Ising model on the square-kagome lattice, with J₁, J₂, J₃, W and h

The infinite square-kagome lattice has sites (−1,−1), (1,−1), (−1,1), (1,1) of type A and (3,0), (0,3) of type B, repeated with periods (6,0) and (0,6), with metric R² = x² + y². Each site has a spin σ = ±1, and H = Σ J σᵢσⱼ + Σ W σᵢσⱼσₖ − Σ h σᵢ, counting each pair once, with couplings labelled by symmetry class. W acts on every image of the right triangle (1,−1), (−1,1), (1,1) (2/3 per site).

class | R² | example | pairs per site
1 | 4 | (−1,1) to (1,1), A–A | 2/3
2 | 5 | (1,1) to (3,0), A–B | 4/3
3 | 8 | (−1,−1) to (1,1), A–A | 1/3

Bound the ground-state energy per site, E₀, for (J₁, J₂, J₃, W, h) = (4, 4, 4, 1, 15), (3, 2, 2, −1, 2) and (−10, 5, 4, −4, 1).

With spatial averages M = ⟨σ⟩, C = ⟨σᵢσⱼ⟩ and T = ⟨σᵢσⱼσₖ⟩, the energy per site is E = (2/3)J₁C₁ + (4/3)J₂C₂ + (1/3)J₃C₃ + (2/3)WT − (2/3)hM_A − (1/3)hM_B. An inequality that holds in every state of a small cluster can be averaged over all the cluster's symmetry images. That makes it a linear constraint on these moments in any configuration, periodic or not. Below, a, b, c, … are the values on a cluster's sites, in order, and brackets give the classes of their pairs. Each step adds a constraint that the last optimum violates, and minimizes E again. The steps were picked from a wider search, with the final certificate known.

For (4, 4, 4, 1, 15), E = −10M_A − 5M_B + (8/3)C₁ + (16/3)C₂ + (4/3)C₃ + (2/3)T. Term by term, E ≥ −25 at the moments (M_A, M_B, C₁, C₂, C₃, T) = (1, 1, −1, −1, −1, −1).
On the pair a (3,0), b (1,1) [types BA; in class 2], L₁ = ⟨(1−a)(1−b)⟩ = 1 − M_A − M_B + C₂ ≥ 0. It was −2 at the last optimum; now linear programming gives E ≥ −15 at (1, −1, −1, −1, −1, −1).
On (−1,1), (1,1) [types AA; in class 1], L₂ = ⟨(1−a)(1−b)⟩ = 1 − 2M_A + C₁ ≥ 0. It was −2; now E ≥ −10 at (0, 0, −1, −1, −1, −1).
On the triangle a (1,−1), b (3,0), c (1,1) [types ABA; ac in class 1; ab, bc in 2], ⟨(a+b+c)²⟩ = 3 + 2C₁ + 4C₂ ≥ 1, as the sum is odd, so L₃ = 1 + C₁ + 2C₂ ≥ 0. It was −2; now E ≥ −29/3 at (1, −1, 1, −1, −1, −1).
On (−1,−1), (1,1) [types AA; in class 3], L₄ = ⟨(1−a)(1−b)⟩ = 1 − 2M_A + C₃ ≥ 0. It was −2, but (0, 1, −1, 0, −1, −1) still reaches −29/3.
On (1,−1), (−1,1), (1,1) [types AAA; ac, bc in 1; ab in 3], (a+b+c)² ≥ 1 gives L₅ = 1 + 2C₁ + C₃ ≥ 0. It was −2; now E ≥ −79/9 at (1/3, 1/3, −1/3, −1/3, −1/3, −1).
On the square a (−1,−1), b (1,−1), c (−1,1), d (1,1) [types AAAA; ab, ac, bd, cd in 1; ad, bc in 3], ⟨(a+b+c+d−1)²⟩ = 5 − 8M_A + 8C₁ + 4C₃ ≥ 1, so L₆ = 1 − 2M_A + 2C₁ + C₃ ≥ 0. It was −2/3; now E ≥ −25/3 at (1/2, 0, 0, −1/2, 0, −1).
On (1,−1), (−1,1), (1,1) [types AAA; ab in class 3; abc in T], ⟨(1−a)(1+b)(1−c) + (1+a)(1−b)(1−c)⟩ = 2 − 2M_A − 2C₃ + 2T, so L₇ = 1 − M_A − C₃ + T ≥ 0. It was −1/2; now E ≥ −8 at (1/2, 0, 0, −1/2, 0, −1/2).
The certificate is E + 8 = 5L₁ + (1/6)L₂ + (1/6)L₃ + (5/6)L₄ + (7/6)L₆ + (2/3)L₇, in which no term is negative. From above, a search of periodic cells suggests σ = −1 only where x − y ≡ 2, 4, 9 mod 12 (12-site cell). Per cell 4 of 8, 12 of 16 and 2 of 4 pairs are antiparallel, which matches the optimum, so E₀ = −8.
Relative to the ordering energy (a uniformly random configuration’s energy minus this one’s), 8, the gap went 213%, 88%, 25%, 21%, 21%, 9.7%, 4.2%, 0, and dropping one constraint reopens it to 96% (L₁), 2.1% (L₂), 2.1% (L₃), 21% (L₄), 9.7% (L₆) or 4.2% (L₇). For general couplings the multipliers are h/3 on L₁, (h − 2J₃ − 6W)/6 on L₂, (4J₂ − h)/6 on L₃, (2J₂ + J₃ + W − 2J₁)/6 on L₄, (2J₁ − 2J₂ + J₃ + 3W)/6 on L₆ and 2W/3 on L₇. Varying h alone, the proof holds for 14 ≤ h ≤ 16. Above 16 the structure is beaten by σ = −1 only where x − y ≡ 1 mod 3 (6-site cell), with moments (1/2, 1, 0, 1/2, 0, −1/2).

For (3, 2, 2, −1, 2), E = −(4/3)M_A − (2/3)M_B + 2C₁ + (8/3)C₂ + (2/3)C₃ − (2/3)T. With L₁ to L₇, E ≥ −3 at (0, 1/2, 0, −1/2, −1, 1).
On (1,−1), (−1,1), (1,1) [types AAA; ac, bc in 1; ab in 3; abc in T], L₈ = ⟨(1−a)(1−b)(1−c)⟩ = 1 − 3M_A + 2C₁ + C₃ − T ≥ 0. It was −1; now E ≥ −25/9 at (−1/3, 5/6, 0, −1/2, −1, 1).
On the sites of L₈, L₉ = ⟨(1+a)(1+b)(1−c)⟩ = 1 + M_A − 2C₁ + C₃ − T ≥ 0. It was −4/3; now E ≥ −8/3 at (−1/3, 1, −1/3, −1/3, −1/3, 1).
On the sites of L₆, ⟨(a+b+c+d+1)²⟩ = 5 + 8M_A + 8C₁ + 4C₃ ≥ 1, so L₁₀ = 1 + 2M_A + 2C₁ + C₃ ≥ 0. It was −2/3; now E ≥ −38/15 at (−1/5, 4/5, −1/5, −2/5, −1/5, 1).
On the square a (−1,−1), b (1,−1), c (−1,1), d (1,1) [types AAAA], add these lines, whose means follow the arrows:
  −(a + b + c + d) → −4M_A
  2(ab + ac + bd + cd) → 8C₁
  2(ad + bc) → 4C₃
  −3(abc + abd + acd + bcd) → −12T
Over 2⁴ states the least sum is −4, so L₁₁ = 1 − M_A + 2C₁ + C₃ − 3T ≥ 0. It was −12/5; now E ≥ −7/3 at (0, 1/2, 0, −1/2, −1, 0).
The certificate is E + 7/3 = (2/3)L₁ + L₃ + (1/3)L₈ + (1/12)L₉ + (1/6)L₁₀ + (1/12)L₁₁. Take σ = −1 only at (0,−3), (−1,1), (1,1), (−1,5), (1,5), with periods (6,6), (6,−6) (12-site cell). Per cell 4 of 8, 12 of 16 and 4 of 4 pairs are antiparallel, which matches the optimum, so E₀ = −7/3.
Relative to the ordering energy, 7/3, the gap went 29%, 19%, 14%, 8.6%, 0, and dropping one constraint reopens it to 14% (L₁), 71% (L₃) or 8.6% (L₁₁). Dropping just L₈, L₉ or L₁₀ costs nothing. The simpler choice of σ = −1 only where x + y ≡ 1, 2 mod 3 (6-site cell) has moments (0, 1, −1, 0, 1, 0), so the certificate's nonzero term is L₉ = 4, and it lies (1/12)·4 = 1/3 above the lower bound.

For (−10, 5, 4, −4, 1), E = −(2/3)M_A − (1/3)M_B − (20/3)C₁ + (20/3)C₂ + (4/3)C₃ − (8/3)T. With L₁ to L₁₁, E ≥ −15 at (1, −1, 1, −1, 1, 1).
The certificate is E + 15 = (1/3)L₁ + (5/9)L₄ + (7/9)L₉ + (46/9)(1 − C₁) + (19/3)(1 + C₂) + (17/9)(1 − T). Take σ = +1 on type A and σ = −1 on type B. Per cell 0 of 4, 8 of 8 and 0 of 2 pairs are antiparallel, which matches the optimum, so E₀ = −15.
Relative to the ordering energy, 15, dropping one constraint reopens the gap to 4.4% (L₁) or 13% (L₉). Dropping just L₄ costs nothing. As C₃ = 1 + (1/3)L₄ + (2/3)L₉ − (4/3)(1 − C₁) − (2/3)(1 − T), and C₃ ≤ 1 always, any configuration within ε of E₀ has 1 − (6/17)ε ≤ C₃ ≤ 1.

The searches whose results were kept took 0.4 s.